The least nuclear charge that holds seven bosons, six of charge −1 and one of charge −4

In the continuum, bosons of unit mass, six of charge −1 and one of charge −4, surround a fixed charge Z: H = Σ (pᵢ²/2 − Zqᵢ/rᵢ) + Σ qᵢqⱼ/rᵢⱼ, with qᵢ their charges' magnitudes. Bound Z*, the infimum of the Z at which the bottom E of its spectrum is an eigenvalue.

Bounds are rounded outwards (lower ones down, upper ones up). Gaps come from the printed bounds.

1. Lieb's argument. Let ψ be a normalizable ground state, and take the inner product of (H − E)ψ = 0 with rᵢψ, the weight being cut off far away if need be. The Hamiltonian without particle i is at least E, and the kinetic term is positive, as rp² + p²r > 0 by Hardy's inequality. So Σⱼ qᵢqⱼ⟨rᵢ/rᵢⱼ⟩ < Zqᵢ. Summed over any group, with rᵢ + rⱼ ≥ rᵢⱼ, this gives (Σq)² − Σq² < 2ZΣq.
All particles: Z > (10² − (6 + 16))/20 = 3.9

2. Adding the last particle. Multiply a lowest state of the others by e^(−ζr), whose normalized density has a potential nowhere above ζ. Symmetry needn't be imposed, as the lowest energy is always bosonic. The energy changes by at most ζ²/2 − (Z − 9)ζ for a charge −1 and ζ²/2 − 4(Z − 6)ζ for a charge −4. For Z > 9 each can be negative, so E lies below every threshold, and is an eigenvalue by the HVZ theorem.

Result: 3.9 ≤ Z* ≤ 9. The gap is 51.0% of the charge that makes it neutral, 10.

At Z = 11, the best ζ in step 2 shows that removal costs I ≥ 2²/2 for a charge −1 and 20²/2 for a charge −4. The Hamiltonian without particle i is then at least E + Iᵢ, and step 1 sharpens to Σ Iᵢ⟨rᵢ⟩ < ZΣq − Σ qᵢqⱼ, over pairs. That gives 12⟨r⟩₁ + 200⟨r⟩₄ < 11·10 − 39 = 71, where the subscript is q. So the mean radii are below 5.92 and 0.355.

Second case. Bosons of unit mass, six of charge −1 and two of charge −4, surround a fixed charge Z: H = Σ (pᵢ²/2 − Zqᵢ/rᵢ) + Σ qᵢqⱼ/rᵢⱼ, with qᵢ their charges' magnitudes.

1. Lieb's argument. Taking in more and more of the particles:
Charge −4: Z > (8² − 2·16)/16 = 2
All particles: Z > (14² − (6 + 2·16))/28 = 79/14 ≥ 5.64

2. Adding the last particle. The energy changes by at most ζ²/2 − (Z − 13)ζ for a charge −1 and ζ²/2 − 4(Z − 10)ζ for a charge −4. For Z > 13 each can be negative, so E lies below every threshold, and is an eigenvalue by the HVZ theorem.

Result: 5.64 ≤ Z* ≤ 13. Relative to the charge that makes it neutral, 14, the gaps are 78.6% (charge −4) and 52.6% (all particles).

At Z = 15, the best ζ in step 2 shows that removal costs I ≥ 2²/2 for a charge −1 and 20²/2 for a charge −4. That gives 12⟨r⟩₁ + 400⟨r⟩₄ < 15·14 − 79 = 131, where the subscript is q. So the mean radii are below 11.0 and 0.328.

Third case. Bosons of unit mass, six of charge −1 and three of charge −4, surround a fixed charge Z: H = Σ (pᵢ²/2 − Zqᵢ/rᵢ) + Σ qᵢqⱼ/rᵢⱼ, with qᵢ their charges' magnitudes.

1. Lieb's argument.
Charge −4: Z > (12² − 3·16)/24 = 4
All particles: Z > (18² − (6 + 3·16))/36 = 7.5

2. Adding the last particle. The energy changes by at most ζ²/2 − (Z − 17)ζ for a charge −1 and ζ²/2 − 4(Z − 14)ζ for a charge −4. For Z > 17 each can be negative, so E lies below every threshold, and is an eigenvalue by the HVZ theorem.

Result: 7.5 ≤ Z* ≤ 17. Relative to the charge that makes it neutral, 18, the gaps are 72.2% (charge −4) and 52.8% (all particles).

At Z = 19, the best ζ in step 2 shows that removal costs I ≥ 2²/2 for a charge −1 and 20²/2 for a charge −4. That gives 12⟨r⟩₁ + 600⟨r⟩₄ < 19·18 − 135 = 207, where the subscript is q. So the mean radii are below 17.3 and 0.345.